Stretching zero-point energy of Na₂O

Consider the 2 bonds of Na₂O, leaving out all other motion: 1 and 2 are Na–O (1.978 Å, a = 1.53 Å⁻¹). With Δrᵢ a bond's extension and aᵢ its Morse parameter, let xᵢ = aᵢΔrᵢ ∈ ℝ, pᵢ = −i∂/∂xᵢ and yᵢ = 1 − exp(−xᵢ). Wilson's kinetic matrix and B3LYP/def2-TZVPP force constants, rounded and without couplings under 0.4%, give symmetric matrices g and f. In cm⁻¹, H = p·gp + y·fy, with

p·gp = 4.18(p₁² + p₂²) − 4.9p₁p₂,
y·fy = 18300(y₁² + y₂²) + 1100y₁y₂.

Bound its lowest eigenvalue E. All claims are about this model, not about experiment.

Bounds, including any figure marked "at least" or "at most", are rounded outwards (lower ones down, upper ones up); within lower bounds, ε and d·η/2 are rounded up, and the bonds' energies down, while the full N is shrunk slightly. The percentages below come from the printed numbers.

Uncoupled, each bond would be a Morse oscillator with energy √(gᵢᵢfᵢᵢ) − gᵢᵢ/4, in all 2·275.530 = 551.060. Since |2gᵢⱼpᵢpⱼ| ≤ ε(gᵢᵢpᵢ² + gⱼⱼpⱼ²) for ε = |gᵢⱼ|/√(gᵢᵢgⱼⱼ), and likewise for f, paying for the cross terms leaves the shares (0.413, 0.413) of the gᵢᵢ and (0.969, 0.969) of the fᵢᵢ. So E ≥ 2·174.53 = 349.06, and with one quantum in bond 1 the next level is at least 695.54.

Completing a square with any vector field F(x) gives p·gp ≥ div F − F·g⁻¹F. Take F = N(y − η) for a matrix N with diagonal d, so that div F = Σdᵢ(1 − yᵢ), and put η = f⁻¹d/2. What remains is a quadratic form, and

E ≥ tr N − d·η/2 whenever f − Nᵀg⁻¹N ⪰ 0.

For N = diag(180.5, 180.5) that matrix has the pivots 6430, 34.9, and E ≥ 361 − 0.87. The choice N = √(gf) makes the matrix vanish. Its trace is half the sum of the harmonic frequencies 361.2, 686.1, which before their rounding is at least 523.632. It has d = (261.82, 261.82) and η = (0.00694, 0.00694), whose unrounded values give d·η/2 ≤ 1.819. A rounded version that passes the test exactly is N = [261.81, −81.23; −81.23, 261.81], which gives 521.80.

From above, take the product of exp(−bᵢ(1 − mᵢ)xᵢ + bᵢyᵢ), with b = (66.17, 66.17) and means ⟨y⟩ = m = (0.00734, 0.00734). Its energy is 274.56 (kinetic) + 274.53 (variances) + 2.03 (m·fm). Ritz's method multiplies it by polynomials in y. Each distance below is to the best opposite bound, 521.875 or 521.905, relative to the anharmonic correction 1.819.

method | bound | distance | time
N diagonal | ≥ 360.13 | 8890% | 20 ms
N full (4 entries) | ≥ 521.813 | 5.1% | 2 ms
degree 0 (1 function) | ≤ 551.2 | 1610% | 10 ms
degree 2 (6 functions) | ≤ 524.0 | 117% | 10 ms
degree 4 (15 functions) | ≤ 522.08 | 11% | 10 ms
degree 6 (28 functions) | ≤ 521.920 | 2.5% | 10 ms
degree 8 (45 functions) | ≤ 521.905 | 1.6% | 10 ms

Temple's inequality, with the variance 4.923 at degree 8 and the next level's bound 695.54, gives E ≥ 521.875. That beats the full N. So 521.875 ≤ E ≤ 521.905 for Na₂O, and the uncoupled value is too high by at least 29.

Relative to the diagonal, bonds 1 and 2 are coupled by −0.586 in g and 0.030 in f, and their y's have correlation −0.336 in the Ritz state. Ignoring it costs at most 170 from below (N diagonal) and at most 30 from above (a product).

Gaps and ratios use the printed bounds unless stated. Intermediate decimals and uncertified values are each rounded from full precision. The final lower bound is from Temple's inequality. The rounded N that is printed proves less.